Hooke's atom, between two solvable couplings

Two electrons in ℝ³ have H = ½(p₁² + p₂² + r₁² + r₂²) + V in oscillator units, with V = 15/r at distance r. In atomic units that is ω = 1/225. E is the lowest level with relative angular momentum 3 (a triplet) and an unexcited centre of mass.

Bounds are rounded outwards (lower ones down, upper ones up), and λ's fraction of the way between the solvable couplings is rounded down. Relative errors come from the printed numbers.

Write the state as f(r) times the free r³ exp(−r²/4). On f, H = 6 + K + V, and means ⟨…⟩ have the weight r⁸ exp(−r²/2). Here Krᵏ = k rᵏ − k(k + 7) rᵏ⁻². With V = λ/r and ε = E − 6, f = Σcₖrᵏ needs k(k + 7)cₖ = λcₖ₋₁ + (k − 2 − ε)cₖ₋₂, with c₀ = 1.

To end at degree 4 the series needs ε = 4, and then c₁ = (1/8)λ, c₂ = −2/9 + (1/144)λ², c₃ = −(43/2160)λ + (1/4320)λ³, c₄ = 1/99 − (73/95040)λ² + (1/190080)λ⁴ and c₅ = (713/1425600)λ − (19/1140480)λ³ + (1/11404800)λ⁵. The largest zero of c₅, λ² = 95 + √3321, λ ≈ 12.35428, gives the nodeless ground state f ≈ 1 + 1.544r + 0.8377r² + 0.1905r³ + 0.01542r⁴.

To end at degree 5 the series needs ε = 5, and then c₁ = (1/8)λ, c₂ = −5/18 + (1/144)λ², c₃ = −(7/270)λ + (1/4320)λ³, c₄ = 5/264 − (101/95040)λ² + (1/190080)λ⁴, c₅ = (841/712800)λ − (29/1140480)λ³ + (1/11404800)λ⁵ and c₆ = −5/20592 + (3197/111196800)λ² − (7/17791488)λ⁴ + (1/889574400)λ⁶. The largest zero of c₆, λ ≈ 15.86993, gives likewise f ≈ 1 + 1.984r + 1.471r² + 0.5138r³ + 0.08500r⁴ + 0.005356r⁵.

ε(λ) is concave, being a minimum of linear functions, and λ = 15 lies at least 0.75255 of the way from 12.35428 to 15.86993, so ε ≥ 4 + 0.75255 ≥ 4.7525. The two exact states, used as trial states, give the tangents 4 + 2.64572 × 0.291369 ≤ 4.7709 and 5 − 0.86993 × 0.277884 ≤ 4.7583, whose slopes are their means of 1/r. The chord can be rescaled. Give the first problem 0.25 of the relative kinetic energy and 0.239 of the trap, and the second the rest. They use 12.35428(0.25³ × 0.239)^¼ + 15.86993(0.75³ × 0.761)^¼ ≈ 14.9999 of λ, so ε ≥ (17/2)√(0.25 × 0.239) + (19/2)√(0.75 × 0.761) − 9/2 ≥ 4.7547.

At λ = 15 itself, take ε = 4.747, the best from a scan, and stop at degree 5, working with exact coefficients and rounding only for display:
f ≈ 1 + 1.875r + 1.2988r² + 0.41520r³ + 0.060461r⁴ + 0.0030259r⁵
(K + V − 4.747)f ≈ 0.0002248r⁴ + 0.0007656r⁵.
Both are positive, so Barta gives ε ≥ 4.747.
With 4.914 and degree 4:
f ≈ 1 + 1.875r + 1.2895r² + 0.40013r³ + 0.051006r⁴
(K + V − 4.914)f ≈ −0.0007465r³ − 0.04662r⁴.
Their signs differ everywhere, so the mean energy is lower and ε ≤ 4.914.

⟨Krᵏ⟩ = 0 and ⟨r⟩ = μ = (128/35)√(2/π) ≈ 2.917978 give ⟨r²⟩ = 9, ⟨r³⟩ = 10μ, ⟨r⁴⟩ = 99, ⟨r⁵⟩ = 120μ, ⟨r⁶⟩ = 1287, ⟨r⁷⟩ = 1680μ and ⟨r⁸⟩ = 19305, and so on. So Barta's unrounded f has ⟨f²⟩ ≈ 1899.6, mean 4.747 + 0.00991550 and variance 1.766×10⁻⁵. The series ends at degree 6 with one change of sign at λ ≈ 12.85, where the second level is therefore at least 6, and it rises with λ, so Temple subtracts 1.766×10⁻⁵/(6 − 4.75691550).

Against the estimate ε ≈ 4.75690592 from 14 powers:
method | ε | relative error
chord | ≥ 4.7525 | 0.093%
rescaled chord | ≥ 4.7547 | 0.046%
series of degree 5 | ≥ 4.747 | 0.21%
Temple | ≥ 4.7569012 | 9.9×10⁻⁵%
better tangent | ≤ 4.7583 | 0.029%
series of degree 4 | ≤ 4.914 | 3.3%
mean of Barta's f | ≤ 4.7569155 | 0.00020%
Hence 10.7569012 ≤ E ≤ 10.7569155.